13 + 4 unequal charges on the sphere S² with the logarithmic repulsion −ln r

17 classical particles lie on the unit sphere in ℝ³: 13 of kind A with charge q = 1 and 4 of kind B with charge q = 6. A pair at chord distance r has the energy qq′ times −ln r. Enclose the lowest total energy E₀.

Bounds are rounded outwards (lower ones down, upper ones up). Unless stated otherwise, gaps come from the printed bounds.

With t = x·y = 1 − r²/2, two unit charges have f(t) = −½ ln(2 − 2t). The zonal polynomials of S² are P₁ = t, P₂ = (3t² − 1)/2, P₃ = (5t³ − 3t)/2, P₄ = (35t⁴ − 30t² + 3)/8, … By the addition theorem, Σ_ij z_i z_j P_k(t_ij) ≥ 0 for any weights z.

First take z = q. Then any h = Σ c_k P_k ≤ f with c₁, c₂, … ≥ 0 gives E₀ ≥ [1369c₀ − 157h(1)]/2, as Σq = 37 and Σq² = 157. That is the Delsarte–Yudin problem for M = 1369/157 ≈ 8.72 equal particles. If their low multipoles vanished, a particle's partners would have Σ t^j = M⟨t^j⟩ − 1, with the uniform average ⟨t^j⟩, that is −1, 1.9066, −1, 0.7439, … The best h of degree m touches f at the nodes t of their Gauss or Radau rule, with weights w, and proves 78.5 Σ w f. The table uses the unrounded t and w.
m | t (w) | f(t) | lower bound
1 | −0.130 (7.72) | −0.4075 | −247.0
2 | −1 (1.8), 0.135 (5.92) | −0.6931, −0.2741 | −225.3
3 | −0.699 (3.21), 0.275 (4.51) | −0.6115, −0.1858 | −219.78

A single h touches f at the same t for all pairs, whatever their charges. Instead give pairs of the kinds a and b their own h_ab = c_ab + Σ G_k[a, b] P_k ≤ f. If the matrices G_k are positive semidefinite, each multipole term T_k = ½ Σ_ij q_i q_j G_k[a_i, a_j] P_k(t_ij) is nonnegative, and E is a constant plus Σ_pairs qq′(f − h_ab) + Σ T_k. A certificate of degree 4, checked in interval arithmetic, is
h_AA = −0.23078 + 0.6762 P₁ + 0.3081 P₂ + 0.1647 P₃ + 0.0704 P₄
h_AB = −0.24868 + 0.6005 P₁ + 0.2081 P₂ + 0.0641 P₃ + 0.0101 P₄
h_BB = −0.27695 + 0.5333 P₁ + 0.1406 P₂ + 0.025 P₃ + 0.0015 P₄
The G_k pass an exact positivity test, with determinants 1.7×10⁻⁵, 1.3×10⁻⁵, 8.7×10⁻⁶, 3.6×10⁻⁶. The constant is qq′c_ab for each pair, less ½q² Σ_k G_k[a, a] for each particle:
E₀ ≥ 78 × (−0.23078) + 312 × (−0.24868) + 216 × (−0.27695) − 6.5 × 1.2194 − 72 × 0.7004 = −213.7651.

Semidefinite programs give the best certificates. The middle columns are the dual optimum's nearest shell with at least 0.05 partners, as t (partners), and are uncertified.
degree | A around A | A around B | B around B | lower bound | seconds
1 | 0.065 (12) | −0.086 (13) | −0.261 (3) | −245.4 | 0.07
2 | 0.414 (10.46) | 0.19 (8.99) | −0.097 (2.69) | −222.7 | 0.09
4 | 0.731 (5.63) | 0.317 (7.32) | −0.056 (2.41) | −213.74 | 0.1
5 | 0.763 (4.47) | 0.373 (6.88) | −0.064 (2.27) | −212.80 | 0.2
7 | 0.808 (3.45) | 0.432 (5.29) | −0.041 (2.26) | −211.878 | 0.2
12 | 0.811 (2.93) | 0.444 (5.73) | −0.027 (1.76) | −211.792 | 0.5
20 | 0.811 (2.91) | 0.444 (5.76) | −0.027 (1.73) | −211.792 | 1.0

The best of 800 numerical descents (point group Cs) has its nearest pairs in these ranges (up to four in a row).
pairs | t (partners) | energy of all such pairs
A around A | 0.86 to 0.79 (2.31), 0.7 to 0.65 (1.38), 0.45 to 0.44 (0.62), 0.37 to 0.35 (0.31) | −17.134
A around B | 0.48 to 0.42 (5), 0.16 to 0.13 (0.75), −0.07 to −0.2 (4), −0.3 (1) | −93.831
B around B | −0.02 to −0.04 (2), −0.92 to −0.96 (1) | −100.720
So −211.792 ≤ E₀ ≤ −211.685. Relative to the correlation energy (the 94.64 saved over random positions), the gap is 8.6% with a single h of degree 3, and with matrices 36% at degree 1, 12% at 2, 2.2% at 4, 1.2% at 5, 0.20% at 7, 0.11% at 12 and 0.11% at 20.

From unrounded values, the last gap comes from f − h on AA pairs (29%), T₈ (20%), T₇ (13%), f − h on AB pairs (13%) and other terms, each no larger (25% in all). In the degree-20 certificate, the top eigenvectors of G₁, G₂, …, times the charges, weight a B 5.17, 3.69, 1.9, 0.21, −1.01, −1.46, −1.04 times as much as an A, against the charge ratio 6.